Enclosing the natural occupation numbers of quartet BeAs

BeAs has a bond of 2.18 Å, with z pointing from Be to As. Ĥ is the Coulomb Hamiltonian of 7 electrons (30 more are frozen) in 8 orbitals: 8σ² 9σ² 4π² 10σ¹ of Hartree–Fock (ROHF) in cc-pVTZ, and the 3 virtual combinations closest to the ANO-RCC-MB space. Its rounded integrals define a finite-basis problem, not the continuum one. Energies are in mEh, with totals counted from E(ROHF) = −2248.836 Eh. The spin-averaged Fock levels are 8σ −716 (81% on As), 9σ −376 (78% on As), 4π −160 (92% on As), 10σ −115 (96% on Be), 5π 129 (92% on Be) and 11σ 322 (62% on Be). Percentages are uncertified weights of orbitals on atoms and, below, of vectors in excitations i → a of the ROHF determinant (only the largest are listed).

ψ is the lowest of 352 ⁴A₂ states (in C₂v), and n₁ ≥ … ≥ n₈ are the eigenvalues of its spin-summed one-electron density matrix. Given sharp floors L under its energy and β under the next level, bound them from the energies E and occupations of trial states φ: configuration interaction truncated by excitation rank. Bounds are rounded outwards. Widths are taken from the printed bounds; other table entries, intermediate steps and diagnostics use unrounded values.

As an exception, sums of occupations come from their rounded bounds. The margin (±) from Weyl's inequality is rounded up.

The second ⁴A₂ level (63% 9σ → 10σ), rounded down, is β = 119. A verified Cholesky factorization of Ĥ − β plus a rank-one term proves that only ψ lies below it (this step needs the whole matrix, and is not timed below). A converged Temple bound gives L ≈ −25.9281. By Eckart, the angle between φ and ψ has sin²θ ≤ (E − L)/(β − L). Half of any orbital's occupation is a probability, sin²α, and no measurement separates two states by more than their angle, so α moves by at most θ. By min–max this holds for each n_k.

CISD lies 0.97012 above L, so θ ≤ arcsin √(0.97012/144.928) ≈ 0.08191. Its n₆ = 0.0227 has α = 0.1068, so ψ's lies between 2 sin²(0.1068 − θ) and 2 sin²(0.1068 + θ), in [0.001, 0.071]. Its n₂ = 1.9528 has α = 1.4166, so ψ's lies between 2 sin²(1.4166 − θ) and 2 sin²(1.4166 + θ), in [1.890, 1.990]. Weyl's inequality with the trace distance gives only n₆ = 0.0227 ± 0.164, which does not even prove it positive. The last column divides by the uncertified true n₆ = 0.0257.
φ | dimension | ms to find φ | E − L | θ ≤ | true θ (uncertified) | n₂ of φ | of ψ | n₆ of φ | of ψ | width/n₆
ROHF | 1 | <0.1 | 25.9 | 0.437 | 0.24 | 2 | [1.642, 2] | 0 | [0, 0.358] | 14
CIS | 14 | 0.3 | 23.3 | 0.413 | 0.22 | 1.9953 | [1.603, 2] | 0.0055 | [0, 0.403] | 16
CISD | 83 | 0.8 | 0.970 | 0.0820 | 0.032 | 1.9528 | [1.890, 1.990] | 0.0227 | [0.001, 0.071] | 2.7
CISDT | 220 | 3 | 0.0862 | 0.0244 | 0.0081 | 1.9480 | [1.931, 1.963] | 0.0254 | [0.015, 0.038] | 0.89
CISDTQ | 330 | 8 | 0.00315 | 0.00467 | 0.0012 | 1.9477 | [1.9446, 1.9506] | 0.0256 | [0.0235, 0.0278] | 0.17

With CISDTQ's θ ≤ 0.00467:
occupation | φ's natural orbital | in φ | α | in ψ
n₁ | 91% 8σ | 1.9927 | 1.5102 | [1.9914, 1.9938]
n₂ | 90% 9σ | 1.9477 | 1.4083 | [1.9446, 1.9506]
n₃, n₄ | 100% 4π | 0.9986 | 0.7847 | [0.989, 1.008]
n₅ | 99% 10σ | 0.9868 | 0.7788 | [0.977, 0.997]
n₆, n₇ | 100% 5π | 0.0256 | 0.1135 | [0.0235, 0.0278]
n₈ | 100% 11σ | 0.0244 | 0.1106 | [0.0223, 0.0265]

The weak occupations, from n₆ on, add up to [0.069, 0.083], while 7 less the others gives [0.042, 0.109]. Between 0.02 and 1.98, a common rule for choosing active orbitals, lie n₂ to n₈, and provably no others. Lowering L by 0.1 would widen n₆ to [0.015, 0.040], by 1 to [0.001, 0.077] and by 10 to [0, 0.263].

Varying Be–As, with new orbitals, CISDTQ gives:
Be–As | E − L | β − L | θ ≤ | n₂ of φ | of ψ | n₆ of φ | of ψ
1.90 Å | 0.00296 | 171 | 0.00417 | 1.9657 (9σ) | [1.9635, 1.9679] | 0.0208 (5π) | [0.0191, 0.0226]
2.18 Å | 0.00315 | 145 | 0.00467 | 1.9477 (9σ) | [1.9446, 1.9506] | 0.0256 (5π) | [0.0235, 0.0278]
2.60 Å | 0.00233 | 102 | 0.00479 | 1.8885 (9σ) | [1.8840, 1.8929] | 0.0562 (11σ) | [0.0530, 0.0594]

So n₆ rises at each step from 1.90 Å to 2.60 Å.